Electrons at fillings 1/7, 1/3 and 4/9 of the n = 1 Landau level, with softened Coulomb repulsion

Spin-polarized electrons on the infinite plane are confined to the n = 1 Landau level, with ν particles per flux quantum. Lengths are in magnetic lengths ℓ, and energies in e²/ℓ. The Coulomb law is softened over a length 0.8. The pair potential is v(r) = 1/√(r² + 0.64), with transform v̂(k) = 2π exp(−0.8k)/k. The level's form factor is F = 1 − (1/2)x, with x = k². We bound ε, the least interaction energy per particle less the uniform mean field, in this projected model.

Bounds are rounded outwards: lower ones and their terms down, and upper ones (the trial states' energies) up. Gaps and percentages come from the printed numbers.

The guiding centres Rⱼ have a structure factor s = ⟨|Σⱼ exp(ik·Rⱼ)|²⟩/N ≥ 0, averaged over angles and without the mean density's peak. Write x = k² and [f] = ∫s f exp(−x/2) dx. A particle has on average aₘ = 2ν − 2(−1)ᵐ + [Lₘ] ≥ 0 partners of relative angular momentum m, with Laguerre's Lₘ(x). The statistics make aₘ = 0 for even m. With U = (1 − (1/2)x)² v̂/(4π), ε = ε₀ + [U]/2, where ε₀ = −½∫U exp(−x/2) dx = −0.26470, rounded down. Since s ≥ 0, any W ≤ U has [W] ≤ [U]. A certificate is a W whose moment the constraints bound from below. Interval arithmetic proves each inequality for all x > 0.

Those are the pair constraints. For three-fermion operators O, ⟨O†O + OO†⟩ ≥ 0 gives matrix conditions on the same unknowns. T2 is for a pair with odd m and a hole with angular momentum j about it, up to some m + j. Its diagonal is aₘ/4 + [ψ] ≥ 1, where ψ = 2(i!/(i + l)!) xˡ Lᵢ⁽ˡ⁾(x)² exp(−x/2), i = min(m, j) and l = |m − j|. T1 is for three particles, up to some total angular momentum, and starts with 3a₁ + a₃ ≥ 16 − 16/(3ν).

ν = 1/7.
W = 0.13242L₀ + 0.08004L₁ + 0.06612L₂ + 0.03864L₃ + 0.0201L₄ + 0.00989L₅ + 0.00407L₆ + 0.00139L₇ = 0.35267 − 0.4922x + 0.49178x²/2 − 0.34799x³/6 + 0.17925x⁴/24 − 0.0635x⁵/120 + 0.0138x⁶/720 − 0.00139x⁷/5040 ≤ U

x | 0.5 | 1.1 | 2 | 4.2 | 7 | 9.8 | 15
U | 0.2259 | 0.0417 | 0 | 0.0573 | 0.1423 | 0.1985 | 0.2461
W | 0.1612 | 0.0417 | −0.0084 | 0.0573 | 0.1290 | 0.1981 | 0.0185

So [W] = 0.1855 − 0.70534ν + 0.08004a₁ + 0.03864a₃ + 0.00989a₅ + 0.00139a₇, and ε ≥ −0.26470 + 0.04236 = −0.22234.

ν = 1/3. Use T2 for m = 1 and j = 2, with ψ = x(2 − x)² exp(−x/2). The optimum with pair constraints alone violates it, with a₁/4 + [ψ] = 0.800.
W = 0.0107L₀ + 0.003925L₁ + 0.0066L₂ + 0.0011L₃ + 0.0157ψ = 0.022325 − 0.020425x + 0.0099x²/2 − 0.0011x³/6 + 0.0157ψ ≤ U

x | 0.5 | 1 | 1.9 | 4 | 7.2 | 10 | 13.8
U | 0.2259 | 0.0562 | 0.0003 | 0.0505 | 0.1472 | 0.2016 | 0.2399
W | 0.0271 | 0.0162 | 0.0002 | 0.0421 | 0.1470 | 0.1974 | 0.2317

So [W] = 0.04025 − 0.04465ν + 0.0011a₃ + 0.0157(a₁/4 + [ψ] − 1), and ε ≥ −0.26470 + 0.01268 = −0.25202.

ν = 4/9. Use T2 for m = 1 and j = 2, with ψ = x(2 − x)² exp(−x/2). The optimum with pair constraints alone violates it, with a₁/4 + [ψ] = 0.693.
W = 0.0149L₀ + 0.008L₁ + 0.0074L₂ + 0.0012L₃ + 0.0176ψ = 0.0315 − 0.0264x + 0.011x²/2 − 0.0012x³/6 + 0.0176ψ ≤ U

x | 0.5 | 1 | 1.8 | 4 | 7.3 | 10 | 14.1
U | 0.2259 | 0.0562 | 0.0013 | 0.0505 | 0.1497 | 0.2016 | 0.2417
W | 0.0351 | 0.0211 | 0.0011 | 0.0392 | 0.1479 | 0.1934 | 0.2236

So [W] = 0.0206 + 0.0176(a₁/4 + [ψ] − 1) + 0.0012(3a₁ + a₃ − 4), and ε ≥ −0.26470 + 0.01030 = −0.25440.

Upper bounds come from Hartree–Fock states. Uniform occupation gives νε₀, and each density wave adds its direct energy less its exchange.

State | ν = 1/7 | ν = 1/3 | ν = 4/9
uniform occupation | −0.0378 | −0.0882 | −0.1176
stripes | −0.1783 (period 6.2) | −0.2169 (period 5.2) | −0.2274 (period 5.1)
triangular Wigner crystal | −0.2107 | −0.2284 | −0.2296
triangular crystal of 2-particle bubbles | −0.1499 | −0.2250 | −0.2336
triangular crystal of 3-particle bubbles | – | −0.2032 | −0.2266

Optimized lower bounds follow, first from the pair constraints up to a given m, and last with one group of them left out.

Constraints | ν = 1/7 | ν = 1/3 | ν = 4/9 | Time
s ≥ 0 alone | −0.2647 | −0.2647 | −0.2647 | –
m ≤ 1 | −0.2647 | −0.2647 | −0.2647 | 0.04 s
m ≤ 3 | −0.2414 | −0.2536 | −0.2568 | 0.05 s
m ≤ 5 | −0.2277 | −0.2531 | −0.2567 | 0.06 s
m ≤ 7 | −0.2224 | −0.2527 | −0.2565 | 0.06 s
m ≤ 11 | −0.2203 | −0.2525 | −0.2564 | 0.1 s
m ≤ 15 | −0.2203 | −0.2525 | −0.2564 | 0.1 s
m ≤ 19 | −0.2202 | −0.2525 | −0.2564 | 0.1 s
pairs and T1 to 15 | −0.2202 | −0.2525 | −0.2533 | 0.2 s
pairs and T2 to 4 | −0.2202 | −0.2518 | −0.2542 | 0.2 s
pairs and T2 to 10 | −0.2202 | −0.2484 | −0.2512 | 0.4 s
pairs and T1 to 15 and T2 to 16 | −0.2200 | −0.2456 | −0.2488 | 1.2 s
m ≤ 19 without the statistics' zeros | −0.2202 | −0.2528 | −0.2566 | –
m ≤ 19 without aₘ ≥ 0 | −0.2534 | −0.2560 | −0.2574 | –

With gaps relative to the best trial state's gain over uniform occupation:
At ν = 1/7, −0.2200 ≤ ε ≤ −0.2107 (5.4%); T1 and T2 close 2.1% of the gap that pairs leave.
At ν = 1/3, −0.2456 ≤ ε ≤ −0.2284 (12%); T1 and T2 close 29% of the gap that pairs leave.
At ν = 4/9, −0.2488 ≤ ε ≤ −0.2336 (13%); T1 and T2 close 33% of the gap that pairs leave.

The first amplitudes at the relaxations' optima are uncertified, and 0 means under 0.0005.

m | 1 | 3 | 5 | 7
pseudopotential Vₘ | 0.372 | 0.287 | 0.225 | 0.190
ν = 1/7: aₘ with pair constraints | 0 | 0 | 0 | 0
with T1 and T2 | 0 | 0 | 0 | 0
in the best trial state | 0 | 0.01 | 0.10 | 0.39
ν = 1/3: aₘ with pair constraints | 0.17 | 0 | 4.58 | 1.96
with T1 and T2 | 0.47 | 0.35 | 2.63 | 1.33
in the best trial state | 0.28 | 1.40 | 2.08 | 1.52
ν = 4/9: aₘ with pair constraints | 1.01 | 0 | 5.09 | 1.93
with T1 and T2 | 1.04 | 1.02 | 2.79 | 1.60
in the best trial state | 1.26 | 1.22 | 1.97 | 2.29